Exactly solvable pieces for the mixed-spin (5/2, 1) Heisenberg model on the diamond-decorated diamond lattice, J = (3/4, 1)

Spins 5/2 (A sites) and 1 (B sites) sit on the infinite diamond lattice with every bond replaced by a bonded pair of sites, each joined to both its ends. Its 3D cell has ten sites (A1, A2, B1 to B8), and B1(0,−1,0) is B1 shifted by (0,−1,0) cells. Each cell's 20 bonds form two symmetry classes:
class 1, J₁ = 3/4: A1–B1, A1–B2, A1–B3, A1–B4, A1–B5, A1–B6, A1–B7, A1–B8, A2–B1(0,−1,0), A2–B2, A2–B3(−1,0,0), A2–B4, A2–B5(0,−1,0), A2–B6(−1,0,0), A2–B7(0,0,1), A2–B8(0,0,1) (making a connected net)
class 2, J₂ = 1: B1–B5, B2–B4, B3–B6, B7–B8 (making dimers)
H = Σ J Sᵢ·Sⱼ counts each bond once, with ħ = 1. Bound the ground-state energy per site, e.

Decimal bounds are rounded outwards (lower ones down, upper ones up). Gaps and percentages come from the printed numbers.

Let cₖ be the mean of ⟨S·S⟩ over class k. The classes have 8/5 and 2/5 bonds per site, so e = (6/5)c₁ + (2/5)c₂. An operator inequality on a small piece, averaged over its symmetry copies, constrains c₁ and c₂ in any state. Minimizing e under such constraints gives a lower bound. A piece's sites are numbered as listed, and a sum of spins shares its letter with its quantum number.

Single bonds allow −7/2 ≤ c₁ ≤ 5/2 for spins 1 and 5/2 and −2 ≤ c₂ ≤ 1 for spins 1 and 1, so e ≥ −5, with the optimum c = (−7/2, −2).

Stars.
(a) On the three-arm star {B1, B5, A1, A2(0,1,0)}, K = S₂+S₃+S₄ and T = S₁+K give S₁·K = (1/2)T(T+1) − (1/2)K(K+1) − 1, with minimum −7 at (K, T) = (6, 5) (next −6 at (5, 4), then −5 at (4, 3)). Its bonds 1–3, 1–4 (class 1) and 1–2 (class 2) give 2c₁ + c₂ ≥ −7, which the last optimum's −9 violates.
(b) On the eight-arm star {A1, B1, B2, B3, B4, B5, B6, B7, B8}, K = S₂+…+S₉ and T = S₁+K give S₁·K = (1/2)T(T+1) − (1/2)K(K+1) − 35/8, with minimum −45/2 at (K, T) = (8, 11/2) (next −20 at (7, 9/2), then −35/2 at (6, 7/2)). Its eight bonds of class 1 give 8c₁ ≥ −45/2, which the last optimum's −28 violates.
By (a) and (b), e = (2/5)(2c₁ + c₂) + (1/20)(8c₁) ≥ −14/5 − 9/8 = −157/40, now at c = (−45/16, −11/8).

Simplices.
(c) On the triangle {B1, B5, A1}, T = S₁+S₂+S₃ gives S₁·S₂ + S₁·S₃ + S₂·S₃ = (1/2)T(T+1) − 51/8, with minimum −6 at T = 1/2 (next −9/2 at 3/2, then −2 at 5/2). Its bonds 1–3, 2–3 (class 1) and 1–2 (class 2) give 2c₁ + c₂ ≥ −6, which the last optimum's −7 violates.
By (b) and (c), e = (1/20)(8c₁) + (2/5)(2c₁ + c₂) ≥ −9/8 − 12/5 = −141/40, now at c = (−45/16, −3/8).

Complete multipartite pieces.
(d) On the square {B2, B4, A1, A2} (opposite corners first), K = S₁+S₂, L = S₃+S₄ and T = K+L give K·L = (1/2)T(T+1) − (1/2)L(L+1) − (1/2)K(K+1), with minimum −12 at (K, L, T) = (2, 5, 3) (next −10 at (2, 4, 2)). Its four bonds of class 1 give 4c₁ ≥ −12, which the last optimum's −45/4 satisfies.
They gain nothing, as c = (−45/16, −3/8) still satisfies the one inequality kept for these pieces.

Pieces with weighted inner bonds.
(e) On the four-triangle windmill {A1, B1, B5, B2, B4, B3, B6, B7, B8}, K = S₂+S₃, L = S₄+S₅, M = S₆+S₇, N = S₈+S₉, P = K+L+M+N and T = S₁+P give 4S₁·P + 5S₈·S₉ + 5S₆·S₇ + 5S₄·S₅ + 5S₂·S₃ = 2T(T+1) − 2P(P+1) + (5/2)N(N+1) + (5/2)M(M+1) + (5/2)L(L+1) + (5/2)K(K+1) − 115/2, with minimum −70 at (K, L, M, N, P, T) = (1, 1, 1, 1, 4, 3/2), (1, 1, 1, 2, 5, 5/2), (1, 1, 2, 2, 6, 7/2), (1, 2, 2, 2, 7, 9/2) and (2, 2, 2, 2, 8, 11/2) (next −65), up to swapping like groups of sites. Its eight class-1 and four class-2 bonds, counted with their weights, give 32c₁ + 20c₂ ≥ −70, which the last optimum's −195/2 violates.
By (b) and (e), e = (7/100)(8c₁) + (1/50)(32c₁ + 20c₂) ≥ −63/40 − 7/5 = −119/40, now at c = (−45/16, 1).

Trial states give upper bounds.
Put B1, B2, B3, B4, B5, B6, B7 and B8 down and A1 and A2 up in every cell. Then 16 of 16 and 0 of 4 bonds are antiparallel, so c = (−5/2, 1) and e ≤ −13/5 = −2.6.
On each antiparallel bond, with i up and j down, now apply exp(−2iθ SˣᵢSʸⱼ), and write s = sin θ, u = cos θ. These gates commute, and a partner of spin S shortens a site's mean spin by u^(2S). Summing 2S over a site's partners gives m = 16 (A1, A2) and 10 (B1, B2, B3, B4, B5, B6, B7, B8). With g = uᵐ⁻¹, a gated bond's ⟨S·S⟩ is multiplied by gᵢgⱼ + s(gᵢ + gⱼ), and any other's by u^(2S) for each partner that its ends don't share:
  c₁ = −(5/2)u²⁴ − (5/2)su⁹ − (5/2)su¹⁵
  c₂ = 1
At s = 0.08, c ≈ (−2.6995, 1) and e ≤ −2.8394.

Each row keeps the pieces above it, except in the last column. Gaps run from the exact fractions above to the −2.8394 of the gated state, relative to its magnitude.
pieces added | inequalities kept for these pieces (the strongest for each left side) | e ≥ | gap | e ≥ from these and single bonds
single bonds | 4 | −5.0000 | 76% | −5.0000
stars | 3 | −3.9250 | 38% | −3.9250
simplices | 1 | −3.5250 | 24% | −3.8000
complete multipartite pieces | 1 | −3.5250 | 24% | −4.4000
pieces with weighted inner bonds | 24 | −2.9750 | 4.8% | −2.9750
The last column also rests on:
  for simplices, e = (2/5)c₁ + (2/5)(2c₁ + c₂) ≥ −7/5 − 12/5 = −19/5
  for complete multipartite pieces, e = (2/5)c₂ + (3/10)(4c₁) ≥ −4/5 − 18/5 = −22/5
  for pieces with weighted inner bonds, e = (7/20)(−c₂) + (3/80)(32c₁ + 20c₂) ≥ −7/20 − 21/8 = −119/40
Of the inequalities kept in all rows together, 24 aren't printed above, as no bound in the table needs them.

So −2.9750 ≤ e ≤ −2.8394. The gated state leaves slack 0.9040 in (b) and 3.6160 in (e). Multiplied by 7/100 and 1/50, that is 47% and 53% of the gap of 0.1356. With e ≤ −2.8394, the inequalities above force −2.813 ≤ c₁ ≤ −2.570; c₂ ≥ 0.612. Separable pairs have c₁ ≥ −5/2, so there are entangled bonds in class 1.

Varying J₁ alone also uses:
  4c₁ + 3c₂ ≥ −9, from weights 3 (3–4) and 1 (1–3, 1–4, 2–3, 2–4) on the braced square {A1, A2, B2, B4}
  4c₁ + 6c₂ ≥ −12, from weights 6 (3–4) and 1 (1–3, 1–4, 2–3, 2–4) on the braced square {A1, A2, B2, B4}
The bound is then a broken line:
J₁ | optimal c | e ≥
0 to 1/6 | (0, −2) | −4/5
1/6 to 1/3 | (−3/2, −1) | −2/5 − (12/5)J₁
1/3 to 2/5 | (−15/8, −1/2) | −1/5 − 3J₁
2/5 to 2 | (−45/16, 1) | 2/5 − (9/2)J₁
From J₁ = 0 to 1/6 the bound equals the energy of the product of ground states of the class-2 dimers, which is therefore a ground state there.